An off-centre donor in a parabolic well and a perpendicular magnetic field

The confinement has ω_z = 0.5, and B = 1 lies along z. In effective atomic units and without spin, H = ½(p + A)² + 0.125(z − 0.5)² − 1/r, with A = (−½y, ½x, 0). Enclose E, the lowest level with L_z = m = −2, in the 3D continuum.

Bounds, including intermediate ones, are rounded outwards (lower ones down, upper ones up). Gaps and percentages come from the printed numbers.

In this sector H = H₀ − 1/r with H₀ = ½p² + 0.125ρ² + 0.125z² − 0.125z − 0.96875, where ρ² = x² + y². Its transverse frequency is 0.5. Its spectrum in the sector starts at E₀ = 3·0.5 + 0.5·0.5 − 1 = 0.75.

Dropping the harmonic terms leaves the Coulomb level n = 3, so E ≥ −1/18 − 1. By the diamagnetic inequality, 0.4(p + A)² − 1/r ≥ −0.5/0.8. The rest of H is at least 0.2118, so E ≥ −0.4132. The tangent 0.125ρ² ≥ 0.927 − 1.71875/ρ² turns |m| = 2 into 0.75 and n into 1.75, so dropping the well in z, E ≥ −0.2363. Giving 0.115p² to the attraction puts its level n = 3 at −(1/18)/0.23. Then H₀ − 0.115p² starts at 1.75·√0.77 − 1 ≥ 0.5356. Together, E ≥ 0.2940. From above, the trial function r² e^(−λr) with nℓ = 3d has ⟨H⟩ = 0.5λ² − (1/3)λ − 0.96875 + 1.75/λ², and λ = 1.5 gives E ≤ 0.4341.

To prove E ≥ ε, show that H − ε has no negative eigenvalue. For a share t of the kinetic energy, write H − ε = [t(p² + λ²)/2 − 1/r] + W. The bracket is diagonal in the Sturmians, which are Coulomb functions with the common exponent λ and ⟨1/r⟩ = 1. Its entries are tλn − 1, with n = radial nodes + ℓ + 1, so only the first few are negative. If W ≥ 0, then W ≥ WP(PWP)⁻¹PW for any projector P (Aronszajn), and with P on a few Sturmians that leaves a finite matrix. For one function φ, with w = ⟨s, Wφ⟩ on each Sturmian s, the determinant changes sign, so that one negative eigenvalue is lifted, if ⟨φ, Wφ⟩ + Σw²/(tλn − 1) < 0. Sturmians left out of a table have w = 0.

Take t = 0.1732, λ = 1.8 and ε = 0.3102. Then H₀ − 0.0866p² starts at 1.75·√0.8268 − 1 ≥ 0.59124. That is at least ε + tλ²/2 = 0.590784, so W ≥ 0. For the single Sturmian φ with nℓ = 3d,
  Wφ = [4.46472/r − 2.89895 + 0.125ρ² + 0.125z² − 0.125z]φ.
The table has each operator's element between s and φ at λ = 1. By scaling, w is their sum with the weights −2.89895/1.8 ≈ −1.61053, 0.125/1.8³ ≈ 0.0214335, 0.125/1.8³ ≈ 0.0214335 and −0.125/1.8² ≈ −0.0385802, plus 4.46472 for s = φ.
s (nℓ) | overlap | ρ² | z² | z | w | tλn − 1 | w²/(tλn − 1)
3d | 3 | 36 | 6 | 0 | 0.53334 | −0.06472 | −4.3951
4d | −√6/2 | −18√6 | −3√6 | 0 | 0.86996 | 0.24704 | 3.0636
4f | 0 | 0 | 0 | 2√6 | −0.18900 | 0.24704 | 0.14460
5d | 0 | 36√21/7 | 6√21/7 | 0 | 0.58932 | 0.5588 | 0.62151
5f | 0 | 0 | 0 | −√3 | 0.066823 | 0.5588 | 0.0079909
5g | 0 | −30√7/7 | 30√7/7 | 0 | 0 | 0.5588 | 0
6d | 0 | −9√14/7 | −3√14/14 | 0 | −0.12030 | 0.87056 | 0.016624
6g | 0 | 3√70/7 | −3√70/7 | 0 | 0 | 0.87056 | 0
The last column and ⟨φ, Wφ⟩ = 0.53334 add up to −0.0074 < 0. That lifts the bracket's only negative entry, so E ≥ 0.3102.

Now P takes all Sturmians with n ≤ N. The upper bound is Rayleigh–Ritz's in the same shells, with its own λ, and both are checked in interval arithmetic.
N | functions | λ | t | lower | upper | gap/binding | seconds, given λ
3 | 1 | 1.6 | 0.199 | 0.311 | 0.44 | 0.30 | 0.03
4 | 3 | 2.1 | 0.1402 | 0.3132 | 0.347 | 0.078 | 0.02
5 | 6 | 2.6 | 0.1019 | 0.3140 | 0.3252 | 0.026 | 0.03
7 | 15 | 2 | 0.1494 | 0.31504 | 0.3164 | 0.0031 | 0.04
9 | 28 | 2.5 | 0.108 | 0.315103 | 0.315224 | 2.8e-4 | 0.06
12 | 55 | 2.5 | 0.108 | 0.315168 | 0.3151812 | 3.0e-5 | 0.09
16 | 105 | 3 | 0.08 | 0.315180330 | 0.315180370 | 9.2e-8 | 0.06
The binding energy obeys 0.434819630 ≤ E₀ − E ≤ 0.434819670, and relative gaps use its lower end. The earlier lower bounds fall short of the best upper one by 315% (free atom), 168% (diamagnetic inequality), 127% (tangent), 4.9% (shared kinetic energy) and 1.1% (one-function projection). For a host like ZnO (mass 0.27, permittivity 8) the energy unit is 115 meV, so this level lies about 50.0 meV below E₀ at 268 T.

Keeping only the lowest angular momenta, at N = 12 and the same λ, with t searched afresh:
max ℓ | its weight in ψ at N = 16 (uncertified) | lower | upper
2 | 0.9581 | 0.3124 | 0.340
3 | 0.0410 | 0.31504 | 0.31606
4 | 8.1e-4 | 0.315142 | 0.315198
5 | 1.0e-5 | 0.315167 | 0.3151814
6 | 9.5e-8 | 0.315168 | 0.3151812

The best Ritz function's moments (uncertified), with the first trial's in brackets, are ⟨1/r⟩ ≈ 0.453 (0.500), ⟨ρ²⟩ ≈ 5.29 (5.33), ⟨z²⟩ ≈ 1.04 (0.889) and ⟨z⟩ ≈ 0.389 (0).

Other levels, bounded the same way:
sector | level | lower | upper | level − E ≥ | ≤
m = 0 | 1 | −0.23396 | −0.23394 | −0.54915 | −0.54912
m = −1 | 1 | 0.18953 | 0.18954 | −0.12566 | −0.12564
m = −3 | 1 | 0.38127 | 0.38128 | 0.06608 | 0.06610

Varying the offset, which leaves E₀ the same:
offset | binding at least | at most
0.05 | 0.44175 | 0.44176
0.3 | 0.43928 | 0.43929
0.5 | 0.43481 | 0.43482
0.65 | 0.43009 | 0.43010